A particle in a convex pentagon

The vertices are A(3, 0), B(6, 3), C(5, 4), D(0, 3) and E(0, 1). Bound the lowest eigenvalue λ of the continuum −∇² with hard walls.

Bounds are rounded outwards (lower ones down, upper ones up), and mean energies are rounded up. Gaps and errors come from the printed bounds.

Each side has a linear function d that vanishes on it, and a point's distance from it is d/|∇d|.

side | function | length | value at (3, 2) | length/distance
AB | d₁ = y + 3 − x | 3√2 | 2 | 3
BC | d₂ = 9 − x − y | √2 | 4 | 1/2
CD | d₃ = x + 15 − 5y | √26 | 8 | 13/4
DE | d₄ = x | 2 | 3 | 2/3
EA | d₅ = x + 3y − 3 | √10 | 6 | 5/3

The area is S = 15, the perimeter P = 15.918, and the last column adds up to Q = 9.0833. As 2d₁ + d₃ + d₅ = 18, the inradius is R ≤ 18/(2√2 + √26 + √10) ≤ 1.624. With j = 2.4048255… the first zero of J₀, the classical inequalities for convex regions give:

name | inequality | bound
Hersch | λ ≥ (π/2R)² | 0.9355
Makai | λ ≥ (πP/4S)² | 0.6946
Faber–Krahn | λ ≥ πj²/S | 1.211
Pólya–Szegő | λ ≤ j²Q/2S | 1.752
Pólya | λ ≤ (πP/2S)² | 2.779

Next, |∇ψ|² = (2/3)(∂yψ)² + (1/4)(∂xψ + ∂yψ)² + (1/12)(3∂xψ − ∂yψ)². The longest chords in these directions are (18/5)×(0, 1) (between A and (3, 18/5)), (7/2)×(1, 1) (between C and (3/2, 1/2)) and (3/2)×(3, −1) (between D and (9/2, 3/2)). On a chord t×v, the squared derivative along v costs at least π²/t², so λ ≥ π²(25/486 + 1/49 + 1/27) ≥ 1.074.

Barta's bound is the infimum of −∇²φ/φ for a positive φ. With φ = d₁^0.8 d₂^0.4 d₃^0.8 d₄^0.8 d₅^0.5 that ratio is

0.32/d₁² + 0.48/d₂² + 4.16/d₃² + 0.16/d₄² + 2.5/d₅² + 7.68/(d₁d₃) + 1.28/(d₁d₄) − 1.6/(d₁d₅) − 2.56/(d₂d₃) + 0.64/(d₂d₄) + 1.6/(d₂d₅) − 1.28/(d₃d₄) + 11.2/(d₃d₅) − 0.8/(d₄d₅).

Exact Bernstein coefficients on 17 triangles show it to be at least 0.937. At (2.3, 1.9), where d = (2.6, 4.8, 7.8, 2.3, 5), it is 0.9390. This bound is below Faber–Krahn's.

Crouzeix–Raviart elements prove λ₂ ≥ 2.80, so Temple's bound is mean − variance/(2.80 − mean). The trial states are d₁d₂d₃d₄d₅ times a polynomial. The mean energy and variance below belong to the polynomial that is best for Temple, and Rayleigh's upper bound has its own.

degree | terms | mean | variance | Temple | Rayleigh | gap/Rayleigh | time
0 | 1 | 1.5523 | 0.224 | 1.372 | 1.5523 | 12% | 5 ms
1 | 3 | 1.566 | 0.147 | 1.446 | 1.532 | 5.6% | 5 ms
2 | 6 | 1.5323 | 0.0909 | 1.460 | 1.526 | 4.3% | 7 ms
4 | 15 | 1.5235 | 0.0428 | 1.489 | 1.523 | 2.2% | 10 ms
6 | 28 | 1.5262 | 0.0302 | 1.502 | 1.522 | 1.3% | 20 ms
8 | 45 | 1.5261 | 0.022 | 1.508 | 1.521709 | 0.90% | 30 ms

Lehmann–Goerisch with 481 quintic finite-element functions gives 1.521654 ≤ λ ≤ 1.521656. Measured from the latter, Temple's error at degree 8 is about 260 times Rayleigh's. At C, with 123.7°, ψ grows as r^1.46, but these polynomials as r².